Gap of a frustration-free condensate with 6 modes

N bosons with annihilators a, b, c, d, e, f have the Hamiltonian H/N, where H = B₁†B₁ + 2B₂†B₂ + B₃†B₃ + B₄†B₄ + B₅†B₅ + 2B₆†B₆ and
B₁ = ac − b²
B₂ = ad − bc
B₃ = 2af − be
B₄ = bd − c²
B₅ = 2bf − ce
B₆ = 2cf − de
Bound the least nonzero level Δ as N → ∞.

All bounds are rounded outwards (lower ones down, upper ones up). The percentage width comes from the printed bounds.

H is a sum of positive terms hᵢⱼ, one for each pair of particles. On monomials in the creation operators it acts by differentiation, and is an integer matrix. It conserves n(b) + 2n(c) + 3n(d) − n(e) and n(b) + 2n(c) + 3n(d) + n(f). Two particles: H = [[1,−2], [−1,2]] on ac,b²; H = [[2,−2], [−2,2]] on ad,bc; H = [[4,−2], [−2,1]] on af,be; H = [[1,−2], [−1,2]] on bd,c²; H = [[4,−2], [−2,1]] on bf,ce; H = [[8,−4], [−4,2]] on cf,de; and H = 0 on any other pair. So a pair term has norm 10.

Upper bounds. A condensate φ on which every B vanishes has zero energy. Move one boson to an eigenvector of the weighted sum of ∇B∇Bᵀ/|φ|². That state is an eigenstate of H/N up to an error of order 1/√N, so each nonzero eigenvalue x is at least Δ. A search for condensates with low x gave these examples. By amplitudes a:b:c:d:e:f,
1:0:0:0:0:0 has [[0,0,0,0,0,0], [0,0,0,0,0,0], [0,0,1,0,0,0], [0,0,0,2,0,0], [0,0,0,0,0,0], [0,0,0,0,0,4]], x³(x − 1)(x − 2)(x − 4) = 0, so Δ ≤ 1.
0:0:0:1:0:0 has [[2,0,0,0,0,0], [0,1,0,0,0,0], [0,0,0,0,0,0], [0,0,0,0,0,0], [0,0,0,0,2,0], [0,0,0,0,0,0]], x³(x − 1)(x − 2)² = 0, so Δ ≤ 1.
0:0:0:0:1:0 has [[0,0,0,0,0,0], [0,1,0,0,0,0], [0,0,1,0,0,0], [0,0,0,2,0,0], [0,0,0,0,0,0], [0,0,0,0,0,0]], x³(x − 1)²(x − 2) = 0, so Δ ≤ 1.
1:0:0:0:1:0 has [[0,0,0,0,0,0], [0,1,0,0,0,−2], [0,0,2,0,0,0], [0,0,0,4,0,0], [0,0,0,0,0,0], [0,−2,0,0,0,4]]/2, x³(x − 1)(x − 2)(2x − 5) = 0, so Δ ≤ 1.
0:0:0:0:8:3 has [[36,−48,0,0,0,0], [−48,100,−48,0,0,0], [0,−48,136,−96,0,0], [0,0,−96,128,0,0], [0,0,0,0,0,0], [0,0,0,0,0,0]]/73, x³(389017x³ − 2131600x² + 3145424x − 1078400) = 0, so Δ ≤ 0.4924.
1:1:1:1:12:6 has [[147,−148,−1,2,−12,24], [−148,295,−146,−1,0,0], [−1,−146,439,−292,−12,24], [2,−1,−292,291,24,−48], [−12,0,−12,24,4,−8], [24,0,24,−48,−8,16]]/184, x³(389344x³ − 2522272x² + 4420646x − 1832129) = 0, so Δ ≤ 0.6021.

Lower bounds. H² sums products of pair terms that coincide (≥ 0), share one particle (T) or are disjoint (R ≥ 0). If T + tR ≥ κH for n particles and some fixed t, averaging over the n-subsets of N particles gives T + tR(n − 3)/(N − 3) ≥ κH(N − 2)/(n − 2). For large N the left side is at most H², so Δ ≥ κ/(n − 2). For n = 3, κ is the least generalized eigenvalue away from the zero mode. On the classes of connected states on which H acts, leaving out repeated spectra:
a²c,ab²: H = [[2,−2], [−2,2]], T = [[2,−2], [−2,2]], κ = 1
a²d,abc,b³: H = [[4,−2,0], [−4,3,−6], [0,−1,6]], T = [[8,−6,12], [−12,12,−36], [4,−6,24]], κ² − 6κ + 6 = 0, κ = 3 − √3
a²f,abe: H = [[8,−2], [−4,1]], T = [[32,−8], [−16,4]], κ = 4
abd,ac²,b²c: H = [[3,−2,−4], [−1,4,−2], [−2,−2,6]], T = [[8,0,−16], [0,10,−10], [−8,−10,26]], 5κ² − 31κ + 40 = 0, κ = (31 − √161)/10
abf,ace,b²e: H = [[8,−2,−4], [−2,2,−2], [−2,−1,4]], T = [[36,−6,−24], [−6,2,2], [−12,1,10]], 3κ² − 16κ + 9 = 0, κ = (8 − √37)/3
acf,ade,b²f,bce: H = [[13,−4,−2,−2], [−4,4,0,−2], [−1,0,10,−2], [−2,−2,−4,4]], T = [[88,−24,−32,−12], [−24,8,16,0], [−16,8,64,−16], [−12,0,−32,14]], 11κ³ − 150κ² + 524κ − 160 = 0, κ = 0.3371
adf,bcf,bde,c²e: H = [[6,−2,−2,0], [−2,14,−4,−4], [−2,−4,4,−2], [0,−2,−1,4]], T = [[16,−24,−2,12], [−24,116,−24,−44], [−2,−24,10,6], [6,−22,3,10]], 17κ³ − 188κ² + 371κ − 102 = 0, κ = 0.3278
af²,bef,ce²: H = [[8,−2,0], [−4,5,−4], [0,−2,2]], T = [[32,−16,8], [−32,16,−8], [8,−4,2]], κ(κ − 5) = 0, κ = 0
bdf,c²f,cde: H = [[5,−2,−2], [−1,18,−4], [−2,−8,3]], T = [[8,−24,2], [−12,192,−42], [2,−84,20]], 11κ² − 132κ + 156 = 0, κ = (66 − 4√165)/11
bf²,cef,de²: H = [[8,−2,0], [−4,9,−8], [0,−4,4]], T = [[32,−24,16], [−48,36,−24], [16,−12,8]], κ(κ − 6) = 0, κ = 0
cdf,d²e: H = [[8,−8], [−4,4]], T = [[16,−16], [−8,8]], κ = 2
cf²,def: H = [[16,−4], [−8,2]], T = [[128,−32], [−64,16]], κ = 8
That proves nothing.
For n = 4, t = 1, κ is the least generalized eigenvalue away from the zero mode. On the worst classes of connected states on which H acts, leaving out repeated spectra:
abf²,acef,ade²,b²ef,bce²: H = [[16,−2,0,−4,0], [−4,14,−8,−2,−4], [0,−4,6,0,−2], [−4,−1,0,12,−4], [0,−2,−2,−4,6]], T + R = [[200,−46,16,−88,24], [−92,138,−72,−14,−36], [16,−36,24,16,0], [−88,−7,16,122,−48], [24,−18,0,−48,36]], 32κ⁴ − 997κ³ + 10040κ² − 35343κ + 25380 = 0, κ = 0.9519
aef²,be²f,ce³: H = [[8,−4,0], [−4,6,−6], [0,−2,3]], T + R = [[40,−36,24], [−36,34,−24], [8,−8,6]], κ² − 7κ + 2 = 0, κ = (7 − √41)/2
af³,bef²,ce²f,de³: H = [[12,−2,0,0], [−6,9,−4,0], [0,−4,10,−12], [0,0,−4,6]], T + R = [[96,−32,8,0], [−96,64,−56,48], [24,−56,74,−72], [0,16,−24,24]], κ(κ² − 17κ + 68) = 0, κ = 0
That proves nothing.

Lower bounds on Δ as n grows. Knabe's version uses only the n-particle gap ε and the pair term's norm, and the other columns are κ/(n − 2):
n | largest matrix | gap ε of H ≥ | Knabe (ε − 10)/(n − 2) | t = 0 | t = 1 | t = 100 | seconds
3 | 4 | 4 | none | none | none | none | 0.04
4 | 6 | 5 | none | none | none | none | 0.08
5 | 9 | 5.725 | none | 0.0393 | 0.0393 | 0.0393 | 0.3
7 | 18 | 6.606 | none | 0.127 | 0.127 | 0.127 | 0.7
10 | 40 | 7.605 | none | 0.232 | 0.232 | 0.232 | 2

So 0.232 ≤ Δ ≤ 0.4924, a width of 53% of the upper bound. A worst state (uncertified) at n = 10, t = 100 has mean composition 4:1:2:3:74:16%, against 0:0:0:0:88:12% for the best condensate above.